An exciton in a dielectric quantum well

Both carriers lie in the midplane of a slab of width L = 4, with 4 times its surroundings' permittivity, so v = 1/r + 2Σ 0.6ⁿ/√(r² + 16n²) over n ≥ 1. In excitonic units the relative motion in the continuum plane has H = −½∇² + V, with V = −v. Enclose E, the second level with angular momentum m = 2.

Bounds are rounded outwards (lower ones down, upper ones up), and coefficients so as to lower each tangent and raise the parabola. Gaps and percentages come from the printed numbers.

On radial functions, with measure r dr, H = −½(d²/dr² + (1/r)d/dr) + 2/r² + V. Near 0, v ≈ 1/r + 0.4581, and far out v ≈ 4/r − 240/r³. Since V ≥ −4/r, the Coulomb level with one node, n = 7/2, gives E ≥ −4²/(2·3.5²) = −32/49. V is convex in 1/r, so it lies above its tangent at r = 6.4, −0.1395 − 1.973/r. Hence E ≥ −0.1395 − 1.973²/(2·3.5²) ≥ −0.2984. V is concave in r², so it lies below the parabola −0.4475 + 0.00124r² that touches at r = 10. Its frequency is ω = √0.00248, so E ≤ −0.4475 + 5ω ≤ −0.1985.

Some values, each from the unrounded v:
r | r·v | V | tangent | parabola
0.3 | 1.14 | −3.79 | −6.72 | −0.447
0.9 | 1.41 | −1.56 | −2.33 | −0.446
2 | 1.85 | −0.923 | −1.13 | −0.443
4 | 2.43 | −0.608 | −0.633 | −0.428
7 | 2.94 | −0.421 | −0.421 | −0.387
9 | 3.15 | −0.351 | −0.359 | −0.347
10 | 3.24 | −0.324 | −0.337 | −0.324
20 | 3.66 | −0.183 | −0.238 | 0.0485
40 | 3.88 | −0.0970 | −0.189 | 1.54

Temple's E ≥ ⟨H⟩ − variance/(ρ − ⟨H⟩) needs a floor ρ under all but two levels of m = 2. The tangent at r = 8.6, with n = 9/2, gives −0.0945 − 2.306²/(2·4.5²) ≥ −0.2258. That is used as ρ.

Lehmann's and Ritz's bounds from r² (1 + (α − 0.4)r)exp(−αr), with a geometric sequence of α chosen afresh in each row. The moments (uncertified) are Ritz's, and the variance is that of the mixture with the highest Temple bound. Gaps are relative to the binding at the best upper bound.
functions | first α | ratio | ⟨r⟩ | ⟨v⟩ | variance | lower | upper | gap/binding | seconds, given the α
2 | 0.54 | 1.2 | 9.21 | 0.397 | 1.9e-4 | −0.2702 | −0.2652 | 0.019 | 0.007
3 | 0.63 | 1.2 | 8.50 | 0.417 | 4.8e-5 | −0.2673 | −0.2661 | 0.0045 | 0.008
4 | 0.5 | 1.2 | 8.67 | 0.412 | 4.3e-6 | −0.266437 | −0.266343 | 3.5e-4 | 0.008
6 | 0.5 | 1.2 | 8.67 | 0.412 | 7.0e-8 | −0.2663515 | −0.2663498 | 6.4e-6 | 0.01
9 | 0.4 | 1.2 | 8.67 | 0.412 | 8.3e-9 | −0.26635035 | −0.26635015 | 7.5e-7 | 0.01

So −0.26635035 ≤ E ≤ −0.26635015. Half of the variance comes from r < 3.9 with two functions, and from r < 18 with 9. Relative to the binding energy, the earlier lower bounds fall short of the best upper one by 145% (Coulomb) and 12% (tangent).

Some low levels:
m, level | tangent | parabola | lower | upper
0, 1 | −2.462 | −0.947 | −2.45451 | −2.45450
1, 1 | −0.643 | −0.501 | −0.62083 | −0.62082
0, 2 | −0.643 | −0.348 | −0.60584 | −0.60583
2, 1 | −0.4132 | −0.348 | −0.39573 | −0.39572
1, 2 | −0.4132 | −0.2582 | −0.36686 | −0.36685
0, 3 | −0.4132 | −0.1985 | −0.35568 | −0.35567
So 2p lies at least 0.0149 below 2s, with which 1/r makes it degenerate. The first two s levels' upper bounds give binding energies in the ratio 4.1, against 9 for 1/r.